Proving the ground-state spin of the complete graph on 6 sites as the repulsion varies

The six sites have one orbital each, and the 15 bonds are 1–2–3–4–5–6, 1–3, 1–4, 1–5, 1–6, 2–4, 2–5, 2–6, 3–5, 3–6 and 4–6. The Hamiltonian is H = −t Σ hᵢⱼ + U Σ nᵢ↑nᵢ↓ + V Σ (nᵢ − 1)(nⱼ − 1), where hᵢⱼ = Σσ (c†ᵢσ cⱼσ + h.c.) hops along a bond. Here t = −1 and V = 3 on the bonds, so energies are in units of |t|.

E(S) is the finite model's lowest energy with five electrons and total spin S. Which spin is lowest at each point of 1.5 ≤ U ≤ 6?

Lower bounds are rounded down (after a tiny safety margin that can shift even round values), intervals where the spin is proved are rounded inwards, and those that contain a crossing outwards. Percentages come from the printed intervals.

The one-electron levels are −1 (five times) and 5, so five free electrons leave an open shell, with five in the five orbitals at −1. Values on a grid prove nothing in between, but each E is a minimum of functions linear in U, and so is concave. It therefore lies above the chord through any two lower bounds, between their points, and below the straight line ⟨H(U)⟩ of any one trial state, whose slope is that state's number of doubly occupied sites. The lower bounds below come from verified Cholesky factorizations (the numbers of multiplets are 210 for S = 1/2 and six for S = 5/2; 0.1 s in all), and the lines from the lowest state at each point, rounded upwards.

U | E(1/2) ≥ | line above E(1/2) | E(5/2) ≥ | line above E(5/2) | other spins ≥
1.5 | −7.5761 | −10.2206 + 1.7631U | −5.0001 | −4.9999 | −6.2944
2.95 | −5.0835 | −10.0109 + 1.6704U | −5.0001 | −4.9999 | −5.0418
3 | −5.0001 | −6.4427 + 0.481U | −5.0001 | −4.9999 | −5.0001
4 | −4.7016 | −5.7645 + 0.2658U | −5.0001 | −4.9999 | −4.8542
6 | −4.2750 | −5.2881 + 0.1689U | −5.0001 | −4.9999 | −4.6534

The lines above E(1/2) from U = 1.5 and 2.95 meet at U ≈ 2.26214, at a height of −6.2322. The nearest rival chord, under the other spins, is at −5.6360 there and clears both ends too, so S = 1/2 on that whole interval. Between U = 1.5 and 2.95, the chord under the other spins minus the line −10.2206 + 1.7631U above E(1/2) goes from 1.28155 to −0.022345, which gives S = 1/2 from 1.5 up to 2.925. The points were chosen one at a time, each near the middle of a long stretch that was still open. Using every interval's chords and the lines from its two ends, they decide this much:

point added | proved | share of the range left open
1.5 and 6 | S = 1/2 on (1.5, 2.41); S = 5/2 on (5.05, 6) | 59%
4 | S = 1/2 on (1.5, 2.57); S = 5/2 on (3.75, 6) | 26%
3 | S = 1/2 on (1.5, 2.92); S = 5/2 on (3.01, 6) | 2.0%
2.95 | S = 1/2 on (1.5, 2.9995); S = 5/2 on (3.0014, 6) | 0.042%

The doublet and the sextet cross somewhere in 2.9995 ≤ U ≤ 3.0014. At U = 3 their lines' slopes are 0.481 and 0, so raising U favours the sextet.